Spin conditions in density-matrix bounds: BeCl, (9e, 8o)

The bond length is set to 1.84 Å. H is the Coulomb Hamiltonian of 9 electrons in the 8 natural orbitals of a ²A₁ CASSCF/cc-pVTZ solution, with 6 inner orbitals (4 a₁, 1 b₁, 1 b₂) kept full. This finite model is defined by its integrals in double precision, and its lower bounds say nothing about the continuum.

Orbitals (C2v labels; main atomic weights; outer means beyond the valence shells):
1 (a₁): Cl 3sσ
2 (b₁), 3 (b₂): Cl 3pπ
4 (a₁): σ on Cl; Cl 3p 85%
5 (a₁): σ on Be; Be 2s 73%, Be 2p 23%
6 (a₁): outer Cl dσ
7 (b₁), 8 (b₂): outer Cl dπ

The determinant Φ with occupations |22221000⟩ and unpaired spins up lies at −474.1909 hartree. E is H's lowest doublet eigenvalue, in millihartree (mEh) from there, and −E will be called the correlation energy. How much does each way of imposing the spin tighten the lower bound, and can the bounds order the doublet and the quartet of this H?

Energy bounds are rounded outwards (lower ones down, upper ones up). The gaps and percentages that follow come from the printed numbers.

⟨H⟩ is linear in the one- and two-electron density matrices (the moments), so its minimum under conditions that every state obeys is a lower bound, here certified in interval arithmetic. The minimizing moments are called the optimum. With annihilators a, occupations n = a†a and their total N, ⟨B†B⟩ ≥ 0 for any linear combination B of monomials aa (D), a†a† (Q) or a†a (G). For aaa (T1) or a†aa (T2), the three-electron terms cancel in ⟨B†B + BB†⟩ ≥ 0. T2′ is ⟨B†B + CC†⟩ ≥ 0, where C is of type a†aa and B adds single annihilators to it.

Full CI (616 ²A₁ functions) gives a state Ψ with the leading weights |22221000⟩ 0.969, |21211110⟩ 0.0058, |22111101⟩ 0.0058, |21121011⟩ 0.0037, |22201200⟩ 0.0035, |20221020⟩ 0.0024 and occupations 1.998, 1.984, 1.984, 1.971, 1.000, 0.022, 0.020, 0.020. Ψ proves E ≤ −59.124 and is numerically exact, so a lower bound's gap to that is its own slack. The lowest quartet (⁴A₁, led by |22121001⟩ 0.451, |21221010⟩ 0.451) is at most 496.725 and the lowest sextet (⁶A₁, led by |21121011⟩ 0.394, |22111101⟩ 0.294) is at most 1052.1.

With only ⟨X(N − 9)⟩ = 0, for X = 1 or a†a, every spin is admitted. ⟨X(S_z − 1/2)⟩ = 0 admits every S ≥ 1/2. ⟨S²⟩ = 3/4 can also be put on spin-averaged moments. One can also fix ⟨S²⟩ together with any S_z of the doublet. In the top component, S_z = 1/2, which is Ψ's and has 5 ↑ and 4 ↓ electrons, ⟨S₋S₊⟩ = 3/4 − 1/2×3/2 = 0, so ⟨XS₊⟩ = 0 as well.

Lower bounds on E, with gaps over the correlation energy (– was not run):
imposed | moments | DQG | DQG+T1 | DQG+T1+T2′ | seconds | ⟨S²⟩ at DQG
no spin | 352 | −66.32 (12%) | −61.58 (4.2%) | −59.254 (0.22%) | 0.2/0.4/3.6 | 0.73
S², averaged | 352 | −66.30 (12%) | −61.54 (4.1%) | −59.254 (0.22%) | 0.3/0.6/3.7 | 0.75
S_z = 1/2 alone | 876 | −65.27 (10%) | −61.109 (3.4%) | – | 1.5/2.8 | 0.75
S², S_z = 1/2, S₊ | 876 | −65.21 (10%) | −61.094 (3.3%) | −59.223 (0.17%) | 1.5/2.8/17 | 0.75

The top component closes 15% of the averaged DQG gap.

Even in the top component, the DQG optimum violates T1, for example on orbitals 3 [Cl 3pπ], 4 [σ on Cl], 6 [outer Cl dσ] and 8 [outer Cl dπ]. Take B₁ = a₆↑a₄↓a₃↑ and B₂ = a₈↑a₃↓a₃↑ (braces are anticommutators).
rounded mean of | Ψ | DQG
{B₁†, B₁} = n₃↑n₄↓n₆↑ + (1−n₃↑)(1−n₄↓)(1−n₆↑) = 1 − n₃↑ − n₄↓ − n₆↑ + n₃↑n₄↓ + n₃↑n₆↑ + n₄↓n₆↑ | 0.0061 | 0.0066
{B₂†, B₂} = n₃↑n₃↓n₈↑ + (1−n₃↑)(1−n₃↓)(1−n₈↑) | 0.0031 | −0.0005
{B₁†, B₂} = [n₃↑ + (1−n₃↑)]a†₄↓a†₆↑a₈↑a₃↓ = a†₄↓a†₆↑a₈↑a₃↓ | −0.0024 | −0.0037
The last column's −0.0005 for B₂ is already impossible, and the cross term makes it worse. For B = B₁ + 2B₂, ⟨B†B + BB†⟩ = 0.0066 − 4×0.0005 − 4×0.0037 = −0.0102, against 0.0089 in Ψ. Alone, this 2×2 block gives E ≥ −65.13, closing 1.3% of the gap.

There too, the DQG optimum violates T2, for example on orbitals 3 [Cl 3pπ], 4 [σ on Cl], 6 [outer Cl dσ] and 8 [outer Cl dπ]. Take B₁ = a†₈↑a₈↓a₄↓ and B₂ = a†₆↑a₈↓a₃↓.
rounded mean of | Ψ | DQG
{B₁†, B₁} = n₄↓(1−n₈↑)n₈↓ + (1−n₄↓)n₈↑(1−n₈↓) = n₈↑ − n₄↓n₈↑ + n₄↓n₈↓ − n₈↑n₈↓ | 0.0044 | 0.0026
{B₂†, B₂} = n₃↓(1−n₆↑)n₈↓ + (1−n₃↓)n₆↑(1−n₈↓) | 0.0031 | −0.0003
{B₁†, B₂} = −[n₈↓ + (1−n₈↓)]a†₄↓a†₆↑a₈↑a₃↓ = −a†₄↓a†₆↑a₈↑a₃↓ | 0.0024 | 0.0037
The last column's −0.0003 for B₂ is already impossible, and the cross term makes it worse. For B = B₁ − B₂, ⟨B†B + BB†⟩ = 0.0026 − 0.0003 − 2×0.0037 = −0.0051, against 0.0027 in Ψ. Alone, this 2×2 block gives E ≥ −65.05, closing 2.6% of the gap.

With averaged moments, the DQG optimum violates T1, for example on orbitals 4 [σ on Cl], 5 [σ on Be] and 6 [outer Cl dσ]. For B = a₆↑a₅↑a₄↑, {B†, B} = n₄↑n₅↑n₆↑ + (1−n₄↑)(1−n₅↑)(1−n₆↑) = 1 − n₄↑ − n₅↑ − n₆↑ + n₄↑n₅↑ + n₄↑n₆↑ + n₅↑n₆↑ has the mean 0.003 in the averaged Ψ, but −0.003 in that optimum.

The quartet is bounded with averaged moments and ⟨S²⟩ = 15/4. With the top component's bounds and the two trial energies, that encloses its height above the doublet.
conditions | quartet ≥ | at least | at most
DQG | 253 | 253 − (−59.124) = 312.124 | 496.725 − (−65.21) = 561.935
DQG+T1 | 264 | 264 − (−59.124) = 323.124 | 496.725 − (−61.094) = 557.819
DQG+T1+T2′ | 267 | 267 − (−59.124) = 326.124 | 496.725 − (−59.223) = 555.948
DQG proves that the doublet is the lower of the two in these orbitals, and the last rung pins the splitting to a width of 229.824, or 41% of the trial energies' difference.